31 particles with the logarithmic repulsion −ln r in a periodic 2D cell

31 identical classical particles lie in a periodic cell of area 31, which is a 60° rhombus. They and their images interact by v(r) = −ln r, in a uniform neutralizing background. Enclose e₀, the least value of the energy per particle e.

Bounds, including the one on the difference from the infinite crystal, are rounded outwards (lower ones down, upper ones up). Gaps come from the printed bounds.

The edges are 5.983, 5.983, and the wave exp(2πik·x) with indices (n₁ n₂) has k² = q/26.847, where q = n₁² + n₂² − n₁n₂. Take Ewald's split v = s + w with s = ½E₁(πr²), and let a hat denote the Fourier transform. Then e = b + ½ Σ s(r) + ½ Σ m ŵ(k). The first sum is over a particle's partners and images, averaged over particles, and the second over k ≠ 0, with m = |Σ exp(2πik·x)|²/961. The constant is b = [−ŝ(0) − w(0)]/2 = −0.6804863877. Both sums are nonnegative, so e₀ ≥ −0.6805.

A Bravais lattice fits if its reciprocal basis has integer indices with determinant ±31. The best found are:
basis | q | first three r (partners) | ½ Σ s | ½ Σ m ŵ | e, at most
(1 6) (6 5) | 31, 31 | 1.075 (6), 1.861 (6), 2.149 (6) | 0.0089343196 | 0.0109933539 | −0.660558714
(1 5) (7 4) | 21, 37 | 0.884 (2), 1.174 (2), 1.266 (2) | 0.0150 | 0.0196 | −0.6458
(3 5) (5 −2) | 19, 39 | 0.841 (2), 1.205 (2), 1.351 (2) | 0.01925 | 0.02580 | −0.6354
(1 4) (8 1) | 13, 57 | 0.696 (2), 1.392 (2), 1.457 (2) | 0.049 | 0.072 | −0.559
None of 304 numerical descents beats the first.

Following Delsarte and Yudin, move a function g(x) = Σ g_k cos(2πk·x)/31 from the first sum to the second. Both stay nonnegative if g lies below s summed over images and g_k ≥ −ŵ(k), and the bound rises by [g₀ − g(0)]/2. Linear programs find g, and Taylor bounds on boxes prove the inequality. Gaps are relative to the 0.0199 between b and the upper bound. Unused waves have g_k = 0, so their ½ Σ m ŵ is dropped, which is listed for the best trial on the same scale. The relaxed (dual) optimum can give an unused wave an impossible m ≤ −0.002, and the first with k² < 5.5 is named.
q up to | waves | lower bound | gap | dropped | violated | seconds
9 | 36 | −0.6773 | 84% | 55% | m(4 2) = −0.22 | 0.1
16 | 60 | −0.6733 | 64% | 55% | m(5 3) = −0.22 | 0.1
28 | 108 | −0.6717 | 56% | 55% | m(6 6) = −0.088 | 0.2
57 | 210 | −0.6605768 | 0.091% | under 0.1% | m(9 5) = −0.025 | 0.3 (second of two passes)
84 | 312 | −0.66056146 | 0.014% | under 0.1% | – | 1.0
133 | 498 | −0.660558813 | 0.00050% | under 0.1% | – | 0.2 (second of two passes)
So −0.660558813 ≤ e₀ ≤ −0.660558714. The smallest gaps also reflect the solver's tolerance, which tightens from row to row.

Some waves of the best certificate, with m averaged over those related by symmetry (uncertified; 0 means zero within the solvers' tolerance):
indices | number | q | k | ŵ | ŵ + g_k | m, relaxed | m, trial
(1 1) | 6 | 1 | 0.193 | 3.80 | 3.80 | 0 | 0
(2 1) | 6 | 3 | 0.334 | 1.00 | 0.996 | 0 | 0
(2 2) | 6 | 4 | 0.386 | 0.669 | 0.660 | 0 | 0
(3 2) | 12 | 7 | 0.511 | 0.269 | 0.255 | 0 | 0
(3 3) | 6 | 9 | 0.579 | 0.166 | 0.150 | 0 | 0
(4 2) | 6 | 12 | 0.669 | 0.0874 | 0.0713 | 0 | 0
(4 3) | 12 | 13 | 0.696 | 0.0718 | 0.0561 | 0 | 0
(4 4) | 6 | 16 | 0.772 | 0.0411 | 0.0262 | 0 | 0
(5 3) | 12 | 19 | 0.841 | 0.0243 | 0.0115 | 0 | 0
(5 4) | 12 | 21 | 0.884 | 0.0174 | 0.00628 | 0 | 0
(5 5) | 6 | 25 | 0.965 | 0.00917 | 0.00079 | 0 | 0
(6 3) | 6 | 27 | 1.003 | 0.00672 | 3.2×10⁻⁶ | 0 | 0
(6 4) | 12 | 28 | 1.021 | 0.00576 | 1.1×10⁻⁶ | 0 | 0
(6 5) | 12 | 31 | 1.075 | 0.00366 | 0 | 0.50 | 0.50
(6 6) | 6 | 36 | 1.158 | 0.00176 | 2.6×10⁻⁶ | 0 | 0
(7 4) | 12 | 37 | 1.174 | 0.00152 | 2.3×10⁻⁶ | 0 | 0
(7 5) | 12 | 39 | 1.205 | 0.00114 | 5.2×10⁻⁶ | 0 | 0
(7 6) | 12 | 43 | 1.266 | 0.000649 | 0.00052 | 0 | 0

The infinite triangular crystal has e = −0.660558714. The trial matches that, and nothing in this cell is more than 9.9×10⁻⁸ lower.